²⁶Al in Elliott's model with spin–orbit coupling and pairing: Casimir bounds

²⁶Al is modelled as five protons and five neutrons in the sd shell, a finite basis of six oscillator orbitals, outside ¹⁶O. In MeV,
H = −0.05 Q·Q − 0.5 Σl·s − 0.4 P,
where Q = Σ √(16π/5) r²Y₂ is Elliott's quadrupole operator within the shell (oscillator length 1), Σl·s is the spin–orbit coupling, and P is isovector pairing, which has the eigenvalue 6 on one fully coherent L = S = 0 pair. Bound the ground-state energy E.

Bounds are rounded outwards (lower ones down, upper ones up). Gaps come from the printed numbers.

E is at least the sum of the terms' separate minima, which group theory bounds. Q·Q = 4C − 3L(L + 1) ≤ 4C, with the SU(3) Casimir C = λ² + μ² + λμ + 3λ + 3μ. The orbital symmetry is a Young diagram of 10 boxes, with at most four columns (for the four spin–isospin states). Its greatest C comes from giving its rows to orbitals (n_z, n_x, n_y) in an extreme order, with λ = Σ(n_z − n_x) and μ = Σ(n_x − n_y). For [4 4 2],
4·(2,0,0) + 4·(1,1,0) + 2·(1,0,1) = (14, 4, 2), so (λ, μ) = (10, 2) and C = 160.
Another order gives 4·(2,0,0) + 4·(1,1,0) + 2·(0,2,0) = (12, 8, 0), so (λ, μ) = (4, 8) and C = 148.
The best eight of the 16 diagrams are:
diagram | quanta | (λ, μ) | C | −0.2 C
[4 4 2] | (14, 4, 2) | (10, 2) | 160 | −32
[4 3 3] | 4·(2,0,0) + 3·(1,1,0) + 3·(1,0,1) = (14, 3, 3) | (11, 0) | 154 | −30.8
[4 4 1 1] | 4·(2,0,0) + 4·(1,1,0) + (1,0,1) + (0,2,0) = (13, 6, 1) | (7, 5) | 145 | −29
[4 3 2 1] | 4·(2,0,0) + 3·(1,1,0) + 2·(1,0,1) + (0,2,0) = (13, 5, 2) | (8, 3) | 130 | −26
[4 3 1 1 1] | 4·(2,0,0) + 3·(1,1,0) + (1,0,1) + (0,2,0) + (0,1,1) = (12, 6, 2) | (6, 4) | 106 | −21.2
[4 2 2 2] | 4·(2,0,0) + 2·(1,1,0) + 2·(1,0,1) + 2·(0,2,0) = (12, 6, 2) | (6, 4) | 106 | −21.2
[3 3 3 1] | 3·(2,0,0) + 3·(1,1,0) + 3·(0,2,0) + (1,0,1) = (10, 9, 1) | (1, 8) | 100 | −20
[4 2 2 1 1] | 4·(2,0,0) + 2·(1,1,0) + 2·(1,0,1) + (0,2,0) + (0,1,1) = (12, 5, 3) | (7, 2) | 94 | −18.8

Next, l·s is 1 in d5/2, 0 in s1/2 and −3/2 in d3/2. Filling in that order with protons and with neutrons, Σl·s ≤ 2·[5·1] = 10. The SO(5) quasi-spin Casimir gives P = (10 − v)(20 − v)/8 + [t(t + 1) − T(T + 1)]/2, when v nucleons of isospin t are unpaired. For T ≥ 0, its greatest values are 24 at (v, t, T) = (0, 0, 1), 19 at (0, 0, 3), 18 at (2, 0, 0), 18 at (2, 1, 1) and 16 at (2, 1, 2). Together, E ≥ −32 − 0.5·10 − 0.4·24 = −46.6 MeV.

The density-matrix conditions DQG (⟨O†O⟩ ≥ 0 for O quadratic in the nucleon operators) and T1, T2 (⟨O†O + OO†⟩ ≥ 0 for cubic O) treat the terms together. The caps Q·Q ≤ 640, Σl·s ≤ 10 and P ≤ 24 can be added to them. Gaps to the best upper bound are shares of the quadrupole energy's cap, 32 MeV, and the relaxations' means are uncertified.
method | bound | gap | ⟨Q·Q⟩ | ⟨Σl·s⟩ | ⟨P⟩ | time
separate minima | ≥ −46.60 | 29% | – | – | – | –
DQG | ≥ −54.50 | 54% | 902.00 | 0.93 | 22.32 | 60 ms
DQG, caps | ≥ −43.67 | 20% | 640.00 | 5.40 | 22.42 | 70 ms
DQG, T1, T2 | ≥ −41.34 | 13% | 681.21 | 1.45 | 16.37 | 0.6 s
DQG, T1, T2, caps | ≥ −40.70 | 11% | 640.00 | 2.79 | 18.25 | 0.8 s
Hartree–Fock | ≤ −31.51 | – | 559.89 | 1.85 | 6.49 | 0.3 s
diagonalization | ≤ −37.24 | – | 615.24 | 1.29 | 14.60 | 5 s

The DQG optimum exceeds Q·Q's cap by 262. Adding one cap alone raises its bound to −43.67 for Q·Q, and the others change nothing to these digits. With T1 and T2, the optimum exceeds Q·Q's cap by 41.21. In the best trial state, the terms fall short of their caps by 0.05·(640 − 615.24) ≈ 1.24 MeV (Q·Q), 0.5·(10 − 1.29) ≈ 4.36 MeV (Σl·s) and 0.4·(24 − 14.60) ≈ 3.76 MeV (P). In all, −40.70 ≤ E ≤ −37.24 MeV, with the lower bound from the row for DQG, T1, T2 and caps, whose own certificate isn't printed. Since no other term can pass its cap, the ground state has ⟨Q·Q⟩ ≥ (37.24 − 0.5·10 − 0.4·24)/0.05 ≥ 452.